Barta bounds for the even (0,3) level of charges 3 and 2 in a plane at R = 4

An electron in ℝ² has H = −½Δ − 3/r_A − 2/r_B in atomic units, with A and B fixed 4 apart. With ξ = (r_A+r_B)/4 and η = (r_B−r_A)/4, the even (0,3) state is f(ξ)g(η), where f has no node and g has 3 nodes. We enclose its energy E without any integral.

Bounds are rounded outwards (lower ones down, upper ones up). Gaps come from the printed bounds.

For E = −(1/8)p², 2r_Ar_B(H−E) acts on fg as the sum of
X = −(ξ²−1)∂² − ξ∂ + p²(ξ²−1) − 20ξ and Y = −(1−η²)∂² + η∂ + p²(1−η²) − 4η.
X's lowest eigenvalue α and Y's fourth β grow with p and cancel at this level, so α + β ≥ 0 at some p proves E ≥ −(1/8)p². Barta's inequality, applied between the nodes, keeps them within the ranges of Xf/f and Yg/g for trial functions with the right numbers of nodes. These ratios have poles unless Xf and Yg vanish at the nodes.

From below, take p = 4.5, t = (ξ−1)/(ξ+1) in [0,1), and f = (ξ+1)^(1.73) e^(−4.5ξ). Then Xf/f has the term (9×2.23 − 20)ξ ≥ 0.07, and the rest is −16.435 − 2.128t, which runs from −16.435 at t = 0 to −18.563 at 1. Adding the ξ term's 0.07, α ≥ −18.50.
Put g = (η+0.93)(η−0.44)(η−0.95)exp(∫v dη) with v = ℓ + (η+0.93)(η−0.44)(η−0.95)(−0.7), where ℓ ≈ 0.532 + 2.435η − 0.517η² has the least degree that makes Yg vanish at −0.93, 0.44 and 0.95. Then Yg/g = 20.25 − 4η − 20.25η² − (1−η²)(3.115 + 1.195η + 7.087η² − 1.554η³ − 4.229η⁴ + 0.273η⁵ + 0.49η⁶) + η(0.260 + 3.048η − 0.195η² − 0.7η³) − (−3.537 − 5.221η − 19.561η² + 1.815η³ + 4.2η⁴), the last bracket coming from differentiating the factor (η+0.93)(η−0.44)(η−0.95). That is
20.672 + 0.286η − 1.613η² + 0.739η³ + 6.416η⁴ − 1.827η⁵ − 4.719η⁶ + 0.273η⁷ + 0.49η⁸,
whose turning and end values are 21.776 at η = −1, 20.407 at −0.45, 20.686 at 0.10, 20.676 at 0.27, 21.187 at 0.83 and 20.716 at 1. So β ≥ 20.40, α + β ≥ 1.9, and E ≥ −(1/8)(4.5)² ≥ −2.54. Here and below, coefficients are shown rounded, but each step and value uses the exact ones.

From above, take p = 3.78, and f = (ξ+1)^(2.145) e^(−3.78ξ). Then Xf/f has the term (7.56×2.645 − 20)ξ ≤ −0.0038, and the rest is −17.2887 − 3.5285t, which runs from −17.2887 at t = 0 to −20.8172 at 1. Adding the ξ term's −0.0038, α ≤ −17.292.
Put g = (η+0.906)(η−0.353)(η−0.941)exp(∫v dη) with v = ℓ + (η+0.906)(η−0.353)(η−0.941)(−0.329), where ℓ ≈ 0.5560 + 1.6664η − 0.2911η² has the least degree that makes Yg vanish at −0.906, 0.353 and 0.941. Then Yg/g = 14.2884 − 4η − 14.2884η² − (1−η²)(2.1517 + 1.4490η + 2.6383η² − 0.9359η³ − 1.2517η⁴ + 0.1076η⁵ + 0.1082η⁶) + η(0.4570 + 1.9429η − 0.1635η² − 0.329η³) − (−5.1304 − 4.7995η − 12.2996η² + 1.2361η³ + 1.974η⁴)
= 17.2671 − 0.1925η − 0.5325η² + 0.9853η³ + 1.5870η⁴ − 1.0435η⁵ − 1.3599η⁶ + 0.1076η⁷ + 0.1082η⁸,
whose turning and end values are 17.2129 at η = −1, 17.2220 at −0.93, 17.1961 at −0.67, 17.2815 at −0.14, 17.1920 at 0.38, 17.2766 at 0.75 and 16.9268 at 1. So β ≤ 17.282, α + β ≤ −0.01, and E ≤ −(1/8)(3.78)² ≤ −1.786.

At p = 4.5, β's floor 20.40 becomes −4.70 with the node −0.93 at −0.98, 14.13 with the node −0.93 at −0.88, 19.13 with the node 0.44 at 0.39, 19.95 with the node 0.44 at 0.49, 7.20 with the node 0.95 at 0.9 and 19.66 without the coefficient −0.7. Without (ξ+1)^(1.73), Xf/f would fall like −15.5ξ and give no bound.

Tuning p, the nodes and the polynomials in the two exponents, of the listed degrees in t and η, gives these bounds on E. It starts from a fit to the finite-difference results below. The slack is how far the floors lie under α and β at the true p.
degrees | lower | upper | gap/(−E) | slack under α, β | time
0, 3 | −2.30 | −1.74 | 31% | 3, 0.4 | 60 ms
0, 4 | −2.23 | −1.79 | 24% | 3, 0.04 | 70 ms
1, 5 | −1.824 | −1.810 | 0.77% | 0.002, 0.03 | 80 ms
1, 6 | −1.8197 | −1.8145 | 0.29% | 0.002, 0.005 | 90 ms
2, 7 | −1.81922 | −1.81826 | 0.053% | 0.0003, 0.004 | 90 ms
3, 9 | −1.818592 | −1.818517 | 0.0041% | 2×10⁻⁶, 0.0002 | 0.1 s
4, 11 | −1.8185594 | −1.8185525 | 0.00038% | <10⁻⁶, 2×10⁻⁵ | 0.2 s

Finite differences, uncertified, give E ≈ −1.81856 and α = −β ≈ −17.38, with g vanishing at η ≈ −0.907, 0.359 and 0.942.